Enclosing the natural occupation numbers of SiO₂

SiO₂ is linear, in the order O–Si–O along z. It has O–Si = 1.52 Å. Ĥ is the Coulomb Hamiltonian of 12 electrons (18 more are frozen) in 9 orbitals: 5σg² 4σu² 2πu⁴ 1πg⁴ of Hartree–Fock (RHF) in cc-pVDZ, and the span of their 3 most occupied MP2 natural virtuals. Its rounded integrals define a finite-basis problem, not the continuum one. Energies are in mEh, with totals counted from E(RHF) = −438.629 Eh. The Fock levels are 5σg −646 (74% on O), 4σu −559 (88% on O), 2πu −544 (73% on O), 1πg −499 (100% on O), 6σg 340 (55% on Si) and 3πu 347 (69% on Si). Percentages are uncertified weights of orbitals on sets of like atoms and, below, of vectors in excitations i → a of the RHF determinant (only the largest are listed).

ψ is the lowest of 362 ¹Ag states (in D₂h), and n₁ ≥ … ≥ n₉ are the eigenvalues of its spin-summed one-electron density matrix. Given sharp floors L under its energy and β under the next level, bound them from the energies E and occupations of trial states φ: configuration interaction truncated by excitation rank. Bounds are rounded outwards. Widths are taken from the printed bounds; other table entries, intermediate steps and diagnostics use unrounded values.

As an exception, sums of occupations come from their rounded bounds. The margin (±) from Weyl's inequality is rounded up.

The second ¹Ag level (89% 2πu → 3πu), rounded down, is β = 431. A verified Cholesky factorization of Ĥ − β plus a rank-one term proves that only ψ lies below it (this step needs the whole matrix, and is not timed below). A converged Temple bound gives L ≈ −101.852. By Eckart, the angle between φ and ψ has sin²θ ≤ (E − L)/(β − L). Half of any orbital's occupation is a probability, sin²α, and no measurement separates two states by more than their angle, so α moves by at most θ. By min–max this holds for each n_k.

CISDT lies 2.5354 above L, so θ ≤ arcsin √(2.5354/532.852) ≈ 0.06904. Its n₇ = 0.0391 has α = 0.1403, so ψ's lies between 2 sin²(0.1403 − θ) and 2 sin²(0.1403 + θ), in [0.010, 0.087]. Its n₆ = 1.9755 has α = 1.4599, so ψ's lies between 2 sin²(1.4599 − θ) and 2 sin²(1.4599 + θ), in [1.935, 1.997]. Weyl's inequality with the trace distance gives only n₇ = 0.0391 ± 0.138, which does not even prove it positive. The last column divides by the uncertified true n₇ = 0.0418.
φ | dimension | ms to find φ | E − L | θ ≤ | true θ (uncertified) | n₆ of φ | of ψ | n₇ of φ | of ψ | width/n₇
RHF | 1 | <0.1 | 102 | 0.453 | 0.25 | 2 | [1.617, 2] | 0 | [0, 0.383] | 9.2
CISD | 34 | 0.3 | 10.2 | 0.139 | 0.065 | 1.9806 | [1.889, 2] | 0.0310 | [0, 0.136] | 3.3
CISDT | 108 | 0.6 | 2.54 | 0.0691 | 0.031 | 1.9755 | [1.935, 1.997] | 0.0391 | [0.010, 0.087] | 1.8
CISDTQ | 249 | 3 | 0.343 | 0.0254 | 0.0095 | 1.9743 | [1.961, 1.985] | 0.0413 | [0.028, 0.057] | 0.69
CISDTQ5 | 330 | 5 | 0.0181 | 0.00584 | 0.0021 | 1.9739 | [1.9711, 1.9765] | 0.0418 | [0.0385, 0.0452] | 0.16

With CISDTQ5's θ ≤ 0.00584:
occupation | φ's natural orbital | in φ | α | in ψ
n₁ | 100% 5σg | 1.9844 | 1.4822 | [1.9822, 1.9864]
n₂, n₃ | 100% 2πu | 1.9838 | 1.4807 | [1.9816, 1.9859]
n₄, n₅ | 100% 1πg | 1.9749 | 1.4586 | [1.9722, 1.9775]
n₆ | 100% 4σu | 1.9739 | 1.4562 | [1.9711, 1.9765]
n₇, n₈ | 100% 3πu | 0.0418 | 0.1450 | [0.0385, 0.0452]
n₉ | 100% 6σg | 0.0408 | 0.1433 | [0.0375, 0.0442]

The weak occupations, from n₇ on, add up to [0.114, 0.135], while 12 less the others gives [0.110, 0.140]. Between 0.02 and 1.98, a common rule for choosing active orbitals, lie n₄ to n₉, and provably no others. Lowering L by 0.1 would widen n₇ to [0.033, 0.051], by 1 to [0.020, 0.071] and by 10 to [0.0001, 0.1542].

Varying O–Si, with new orbitals, CISDTQ5 gives:
O–Si | E − L | β − L | θ ≤ | n₆ of φ | of ψ | n₇ of φ | of ψ
1.30 Å | 0.00378 | 707 | 0.00232 | 1.9831 (1πg) | [1.9822, 1.9840] | 0.0274 (3πu) | [0.0263, 0.0286]
1.52 Å | 0.0181 | 533 | 0.00584 | 1.9739 (4σu) | [1.9711, 1.9765] | 0.0418 (3πu) | [0.0385, 0.0452]
1.80 Å | 0.0603 | 362 | 0.0129 | 1.9342 (4σu) | [1.924, 1.944] | 0.0918 (6σg) | [0.081, 0.103]
2.10 Å | 0.0321 | 147 | 0.0148 | 1.8842 (4σu) | [1.869, 1.898] | 0.1348 (6σg) | [0.120, 0.151]

So n₇ rises at each step from 1.30 Å to 2.10 Å.